Handy–Bessis bounds for the potential 0.5r² + r³ (three dimensions, ℓ = 0)

A particle in three dimensions has H = p² + V(r), with V = 0.5r² + r³ and ħ = 2m = 1. Its angular momentum is ℓ = 0. Bound the lowest level of this sector, E₀.

Bounds, including derived ones, are rounded outwards (lower ones down, upper ones up). Widths and widening factors come from the printed numbers.

The reduced radial function u obeys −u″ + Uu = Eu, with U = V, and vanishes at the origin like r. The lowest state has no node, so μₜ = ∫rᵗ Gu dr, with G = r, are the moments of a positive measure. For a test function Gh, (H − E)Gh = GR with
  R = −h″ − 2r⁻¹h′ + (r³ + 0.5r² − E)h.
At E = E₀, ∫GRu dr = 0. Taking h = rᵗ gives
  μₜ₊₃ + 0.5μₜ₊₂ − Eμₜ − t(t + 1)μₜ₋₂ = 0
With μ₀ = 1, in terms of E, μ₁, μ₋₁ and μ₂,
  μ₃ = E − 0.5μ₂
  μ₄ = −0.5E + Eμ₁ + 2μ₋₁ + 0.25μ₂
  μ₅ = 6 + 0.25E − 0.5Eμ₁ − μ₋₁ − 0.125μ₂ + Eμ₂
  μ₆ = (−48 − 2E + 16E² + 192μ₁ + 4Eμ₁ + 8μ₋₁ + μ₂ − 16Eμ₂)/16

Their Hankel matrix must be positive, also when weighted by r⁻¹. For instance,
  μ₁μ₃ − μ₂² = Eμ₁ − 0.5μ₁μ₂ − μ₂² ≥ 0
  μ₂μ₄ − μ₃² = −E² + 0.5Eμ₂ + Eμ₁μ₂ + 2μ₂μ₋₁ ≥ 0
Where that fails, some h has R > 0, which the integral above forbids at E₀. At E = 3,
  h = r³ − 14r + 22
  h′ = 3r² − 14
  h″ = 6r
  R = r⁶ + 0.5r⁵ − 14r⁴ + 12r³ + 11r² + 30r − 66 + 28r⁻¹
R is positive for r > 0, with minimum 0.87 at r ≈ 0.788. As h > 0 too, the local energy E + R/h exceeds E, and E₀ > 3 (Barta).
At E = 4.4,
  h = r⁵ + 50r⁴ − 330r³ + 640r² − 200r − 350
  h′ = 5r⁴ + 200r³ − 990r² + 1280r − 200
  h″ = 20r³ + 600r² − 1980r + 1280
  R = r⁸ + 50.5r⁷ − 305r⁶ + 470.6r⁵ − 100r⁴ + 972r³ − 3991r² + 4840r − 2300 + 400r⁻¹
R is positive for r > 0, with minimum 3.6 at r ≈ 1.37. Here h changes sign at r ≈ 1.98. Kept only where h < 0, so that hR < 0, the test function is a trial state of energy below E, so E₀ < 4.4.
The table has the best bounds found as more moments are used, each with an exactly checked h. Diagonalization guides the search for E. The interval's width is relative to the first excitation energy in this sector, E₁ − E₀ ≈ 6.58.

moments up to | matrix size | E₀ | width | seconds
r⁴ | 3 | none | — | 0.2
r⁶ | 4 | ≥ 3.1 | — | 0.04
r⁸ | 5 | [3.63, 4.26] | 0.096 | 0.04
r¹⁰ | 6 | [3.90, 4.015] | 0.017 | 0.04
r¹² | 7 | [3.9650, 3.993] | 0.0043 | 0.06
r¹⁴ | 8 | [3.9652, 3.9705] | 8.1×10⁻⁴ | 0.08
r¹⁶ | 9 | [3.96942, 3.9703] | 1.3×10⁻⁴ | 0.09
r²⁰ | 11 | [3.969642, 3.969659] | 2.6×10⁻⁶ | 0.1
r²⁴ | 13 | [3.96964985, 3.96965039] | 8.2×10⁻⁸ | 0.2

With moments up to r⁸: leaving out the matrix weighted by r⁻¹ widens the interval to [3.63, 4.8], by a factor of 1.9. Any positive factor may multiply both the measure and the test function, which changes the recursion. With moments up to r⁸, and factors scaled to the diagonalized state's size:

factor | E₀ | width
exp(−0.7r) | [3.57, 4.07] | 0.076
exp(−2r) | [3.90, 4.41] | 0.078
exp(−4r) | [3.69, 4.20] | 0.078
exp(−0.3r²) | [3.84, 3.991] | 0.023
exp(−0.8r²) | [3.963, 3.977] | 0.0021
exp(−2r²) | [−433.5, 4.8] | 67

With the factor exp(−0.8r²),
  R = −h″ + (3.2r − 2r⁻¹)h′ + (r³ − 2.06r² + 4.8 − E)h
  μₜ₊₃ − 2.06μₜ₊₂ + [1.6(2t + 3) − E]μₜ − t(t + 1)μₜ₋₂ = 0
At E = 3.96,
  h = r⁵ − 5.6r⁴ + 2r³ + 13.7r² − 0.5r + 105.5
  h′ = 5r⁴ − 22.4r³ + 6r² + 27.4r − 0.5
  h″ = 20r³ − 67.2r² + 12r + 27.4
  R = r⁸ − 7.66r⁷ + 13.536r⁶ + 26.42r⁵ − 105.106r⁴ + 97.41r³ − 6.142r² − 26.02r + 6.42 + r⁻¹
R is positive for r > 0, with minimum 0.17 at r ≈ 0.617. Also h > 0, so E₀ > 3.96.
At E = 4.03,
  h = r³ − 2.3r² − 0.1r − 11
  h′ = 3r² − 4.6r − 0.1
  h″ = 6r − 4.6
  R = r⁶ − 4.36r⁵ + 4.638r⁴ − 0.424r³ + 6.169r² − 12.397r + 5.33 + 0.2r⁻¹
R is positive for r > 0, with minimum 0.081 at r ≈ 0.884. Here h changes sign at r ≈ 3.33, so E₀ < 4.03.

moments up to | E₀ with this factor | width | seconds
r⁴ | none | — | 0.2
r⁶ | [3.77, 4.015] | 0.037 | 0.04
r⁸ | [3.963, 3.977] | 0.0021 | 0.04
r¹⁰ | [3.96940, 3.9708] | 2.1×10⁻⁴ | 0.06
r¹² | [3.969610, 3.969658] | 7.3×10⁻⁶ | 0.07
r¹⁴ | [3.96965014, 3.969657] | 1.0×10⁻⁶ | 0.1
r¹⁶ | [3.96965019, 3.96965042] | 3.5×10⁻⁸ | 0.1

Together, these bounds put E₀ in [3.96965019, 3.96965039].

Perturbation theory about the Coulomb potential −4/r, whose lowest state is r exp(−2r), multiplies that state by 1 + h₁ + h₂ + …, with
  h₁ = (192r − 21r² − 14r³ − 6r⁴)/96
  h₂ = (8913555r² − 2444190r³ − 1091370r⁴ − 219408r⁵ + 199360r⁶ + 58560r⁷ + 10080r⁸)/5160960
Its partial sums, of the terms as rounded, compare with the best bounds on E₀ as follows.

order | energy term | sum | (sum − nearer bound)/(E₁ − E₀)
0 and 1 | 85/16 ≈ 5.31 | 5.31 | 0.20
2 | −19355/8192 ≈ −2.36 | 2.95 | −0.15
3 | ≈ 4.86 | 7.81 | 0.58
4 | ≈ −76.88 | −69.07 | −11

Let E* be the lowest level for ℓ = 1. With test functions r² exp(−0.8r²) h,
  R = −h″ + (3.2r − 4r⁻¹)h′ + (r³ − 2.06r² + 8 − E)h
  μₜ₊₃ − 2.06μₜ₊₂ + [1.6(2t + 5) − E]μₜ − t(t + 3)μₜ₋₂ = 0
  μ₃ = −8 + E + 2.06μ₂
  μ₄ = (−41200 + 5150E − 28000μ₁ + 2500Eμ₁ + 10000μ₋₁ + 10609μ₂)/2500
  μ₅ = (−2993600 + 530450E − 2884000μ₁ + 257500Eμ₁ + 1030000μ₋₁ − 707273μ₂ + 125000Eμ₂)/125000
At E = 6.6,
  h = r³ + 200r² − 100r + 2000
  h′ = 3r² + 400r − 100
  h″ = 6r + 400
  R = r⁶ + 197.94r⁵ − 512r⁴ + 2217r³ − 2560r² − 478r + 800 + 400r⁻¹
R is positive for r > 0, with minimum 55 at r ≈ 1.06. Also h > 0, so E* > 6.6.
At E = 7.03,
  h = r³ − 2r² − 0.1r − 12
  h′ = 3r² − 4r − 0.1
  h″ = 6r − 4
  R = r⁶ − 4.06r⁵ + 4.02r⁴ − 1.224r³ + 9.98r² − 18.417r + 8.36 + 0.4r⁻¹
R is positive for r > 0, with minimum 0.029 at r ≈ 1.08. Here h changes sign at r ≈ 3.20, so E* < 7.03.
Moments up to r¹⁶ put E* in [6.99983191, 6.99983235], and E* − E₀ in [3.03018152, 3.03018216].